Bounds on the lowest ²B₂ and ⁴B₂ levels of BeHe₂⁵⁺ (isosceles triangle with apex angle 120°, R = 1 bohr)

Three electrons move in the continuum around fixed nuclei: He(1) and He(2) are each a distance R from Be, at an angle of 120°, where R = 1. In atomic units Ĥ = h₁ + h₂ + h₃ + 1/r₁₂ + 1/r₁₃ + 1/r₂₃, with h = −∇²/2 − 2/r_He(1) − 4/r_Be − 2/r_He(2). Energies omit the nuclear repulsion, 2·8/1 + 4/1.732 ≈ 18.309. The point group is C2v, with He(1) at (0, 0.87, −0.25), Be at (0, 0, 0.25) and He(2) at (0, −0.87, −0.25). In each of the sectors ²B₂ (transforming like y) and ⁴B₂, the levels are E₀ ≤ E₁ ≤ …, with each multiplet counted once. Enclose E₀.

Bounds are rounded outwards (lower ones and ρ down, upper ones up). Percentage gaps come from the printed numbers.

The simplest bound unites the centres. With the hydrogen-like g_A = −∇²/2 − 8/r_A, h = (1/4)g_He(1) + (1/2)g_Be + (1/4)g_He(2), so dropping the repulsion and filling each g's shells gives at least −72 for doublets (1s² 2s) and −48 for quartets (1s 2s 2p). The states of h below −1.48 are counted by the eigenvalues above 1 of its Birman–Schwinger kernel. Expanding that in 1950 Sturmians, with a bound on the rest, shows that eigenvalue number 31 is at most 0.974, so there are only 30: 13×a₁ + 7×b₂ + 7×b₁ + 3×a₂. Gaussian orbitals |i⟩ approximate those, and 2×b₂ + 5×a₁ + a₂ + 2×b₁ more allow for correlation. Bounds on their residuals prove h ≥ Σ eᵢ|i⟩⟨i| − 1.48(1 − P), where P projects on all 40. These are the main ones used below, with their radius about the centre of charge, their mean inverse distance from each kind of centre (which shows where they sit) and their e:

orbital | √⟨r²⟩ | ⟨1/r_He(1)⟩ | ⟨1/r_Be⟩ | e
1a₁ | 0.489 | 1.03 | 3.96 | −12.053
1b₂ | 0.991 | 1.51 | 1.16 | −6.841
2a₁ | 1.00 | 1.41 | 1.39 | −6.509
1b₁ | 1.05 | 0.85 | 1.23 | −5.163
3a₁ | 1.2 | 0.83 | 1.21 | −4.791
4a₁ | 1.4 | 0.88 | 0.85 | −3.776
2b₂ | 1.4 | 0.88 | 0.94 | −3.675
1a₂ | 1.6 | 0.76 | 0.75 | −3.340
3b₂ | 2.0 | 0.67 | 0.67 | −3.075
4b₂ | 2.2 | 0.64 | 0.58 | −2.219

Without repulsion a configuration has its bare energy, the sum of its e. Bazley's projection restores part of the repulsion: by Cauchy–Schwarz, 1/r₁₂ is at least the operator that is (Q r₁₂ Q)⁻¹ on a set Q of orbital pairs and 0 elsewhere. One use of it is to split Ĥ into pairs, as half the sum of hᵢ + hⱼ + 2/rᵢⱼ. Each term is then above −16.947 (³B₂) as a triplet and −20.052 (¹A₁) as a singlet. That gives (3/4)(−16.947 − 20.052) ≥ −27.750 for doublets, which have on average 3/2 pairs of each kind, and (3/2)(−16.947) ≥ −25.421 for quartets, whose three pairs are all triplets. With the three projected repulsions kept together, a state with an electron outside P is only known to lie above the other two electrons' bound plus that electron's −1.48. That is a ceiling on the bounds, at −21.987 − 1.48 = −23.467 for doublets and −17.901 − 1.48 = −19.381 for quartets. With all pairs in Q, the sectors with the lowest bounds are:

sector | lowest configuration | bare | configurations | E₀ ≥
²B₂ | (1a₁)² 1b₂ | −12.053 − 12.053 − 6.841 = −30.947 | 5325 | −26.831
²A₁ | (1a₁)² 2a₁ | −12.053 − 12.053 − 6.509 = −30.615 | 5790 | −26.484
²B₁ | (1a₁)² 1b₁ | −12.053 − 12.053 − 5.163 = −29.269 | 5325 | −25.167
²A₂ | (1a₁)² 1a₂ | −12.053 − 12.053 − 3.340 = −27.446 | 4880 | −23.992
⁴B₂ | 1a₁ 1b₂ 2a₁ | −12.053 − 6.841 − 6.509 = −25.403 | 2487 | −22.761
⁴A₂ | 1a₁ 1b₂ 1b₁ | −12.053 − 6.841 − 5.163 = −24.057 | 2362 | −21.297
⁴B₁ | 1a₁ 2a₁ 1b₁ | −12.053 − 6.509 − 5.163 = −23.725 | 2487 | −21.002
⁴A₁ | 1a₁ 2a₁ 3a₁ | −12.053 − 6.509 − 4.791 = −23.353 | 2544 | −20.765

The next bare energies in ²B₂ are (1a₁)² 2b₂ at −27.781, (1a₁)² 3b₂ at −27.181 and (1a₁)² 4b₂ at −26.325. The next bare energies in ⁴B₂ are 1a₁ 1b₂ 3a₁ at −23.685, 1a₁ 1b₂ 4a₁ at −22.670 and 1a₁ 2a₁ 2b₂ at −22.237. With Q limited to pairs of the lowest orbitals (35 s in all), the ceiling and the first two levels' bounds are:

orbitals | ²B₂ ceiling | E₀ ≥ | E₁ ≥ | ⁴B₂ ceiling | E₀ ≥ | E₁ ≥
2 | −23.777 | −27.280 | −25.973 | −20.043 | −24.499 | −22.781
3 | −23.714 | −27.206 | −25.910 | −19.460 | −22.955 | −22.772
4 | −23.709 | −27.202 | −25.905 | −19.460 | −22.955 | −22.772
6 | −23.678 | −27.160 | −25.874 | −19.453 | −22.937 | −21.341
9 | −23.669 | −27.131 | −25.265 | −19.442 | −22.906 | −21.232
13 | −23.657 | −27.086 | −24.397 | −19.422 | −22.868 | −21.195
30 | −23.636 | −27.047 | −24.323 | −19.411 | −22.844 | −21.147
35 | −23.609 | −26.980 | −24.268 | −19.390 | −22.802 | −21.112
40 | −23.467 | −26.831 | −24.125 | −19.381 | −22.761 | −21.067

For a normalized ψ of K symmetrized correlated Gaussians, λ = ⟨Ĥ⟩ is an upper bound and r = (Ĥ − λ)ψ is the residual. If λ < ρ ≤ E₁, then (Ĥ − E₀)(Ĥ − ρ) ≥ 0, which gives Temple's E₀ ≥ λ − ‖r‖²/(ρ − λ). Even with half its kinetic energy, h is certified to stay above −22. So with T the electrons' kinetic energy and any s > 0, Ĥ + c ≥ (T + s)/2 for c = 66 + s/2. Dividing the product by Ĥ + c discounts the residual's short wavelengths, and gives the weighted bound E₀ ≥ λ − μ(ρ + c)/(ρ − λ) for a certified μ ≥ 2⟨r|(T + s)⁻¹|r⟩. Both norms are rounded up far enough to cover the rounding of λ.

²B₂ has ρ = −24.125, s = 20 and c = 76:

K | λ | ‖r‖² | μ | Temple's bound | weighted bound | seconds
2 | −25.893 | 125 | 0.888 | −96.6 | −51.948 | 0.2
4 | −26.296 | 87.7 | 0.384 | −66.7 | −35.472 | 0.4
8 | −26.464 | 64.2 | 0.174 | −54.0 | −30.324 | 1.1
16 | −26.546 | 47.1 | 0.0740 | −46.1 | −28.132 | 2.6
32 | −26.577 | 23.3 | 0.0224 | −36.08 | −27.051 | 7.4
64 | −26.586 | 12.2 | 0.00591 | −31.55 | −26.711 | 24
128 | −26.5892 | 7.46 | 0.00145 | −29.62 | −26.6198 | 79

In the last row ρ − λ = 2.4642, so the weighted bound subtracts 0.00145·51.875/2.4642 ≤ 0.0306.

⁴B₂ has ρ = −21.067, s = 20 and c = 76:

K | λ | ‖r‖² | μ | Temple's bound | weighted bound | seconds
2 | −21.984 | 96.2 | 0.838 | −126.9 | −72.185 | 0.2
4 | −22.422 | 68.3 | 0.311 | −72.9 | −35.031 | 0.3
8 | −22.601 | 45.4 | 0.135 | −52.2 | −27.436 | 0.7
16 | −22.676 | 30.9 | 0.0562 | −41.9 | −24.595 | 1.7
32 | −22.703 | 21.6 | 0.0188 | −36.0 | −23.335 | 6.1
64 | −22.711 | 9.04 | 0.00433 | −28.21 | −22.856 | 22
128 | −22.7129 | 6.32 | 0.00117 | −26.56 | −22.7520 | 82

In the last row ρ − λ = 1.6459, so the weighted bound subtracts 0.00117·54.933/1.6459 ≤ 0.0391.

Here are the lower bounds together. In brackets is each one's gap to the best upper bound, relative to the ionization energy (the ion's ground energy, from a separate trial function, less this level's upper bound: −21.789 + 26.589 = 4.800 for ²B₂) and the mean electron repulsion (2.578 for ⁴B₂).

method | ²B₂ | ⁴B₂
united centres | −72 (946%) | −48 (981%)
bare | −30.947 (91%) | −25.403 (104%)
pairs | −27.750 (24%) | −25.421 (105%)
Bazley, 40 orbitals | −26.831 (5.0%) | −22.761 (1.9%)
Temple | −29.62 (63%) | −26.56 (149%)
weighted | −26.6198 (0.64%) | −22.7520 (1.5%)
E₀ ∈ | [−26.6198, −26.5892] | [−22.7520, −22.7129]

⁴B₂ − ²B₂ is in [3.8372, 3.9069], and the first row whose bound on ⁴B₂ proves that order is "bare". Adding at least 18.309 for the centres puts ²B₂ above −8.311, at least 7.286 above separated ground-state Be²⁺ + He⁺ + He²⁺ (at most −(4 − 5/16)² − 2 ≤ −15.597, by a screened 1s² trial function). Adding at least 18.309 for the centres puts ⁴B₂ above −4.443, at least 7.557 above separated ground-state Be³⁺ + He⁺ + He⁺ (−8 − 2 − 2 = −12). The lowest doublet is ²B₂, as the same methods give ²A₁ ≥ −26.484, ²B₁ ≥ −25.167 and ²A₂ ≥ −23.992. The lowest quartet is ⁴B₂, as the same methods give ⁴A₂ ≥ −21.297, ⁴B₁ ≥ −21.002 and ⁴A₁ ≥ −20.765. The last trial functions have these means, which are not bounds (Σ runs over the electrons or their pairs, and equivalent centres are averaged):

state | kinetic energy | r₁₂ | Σ1/rᵢⱼ | Σ1/r_He(1) | Σ1/r_Be
²B₂ | 16.541 | 1.02 | 4.051 | 3.573 | 8.222
⁴B₂ | 15.436 | 1.37 | 2.578 | 3.919 | 6.262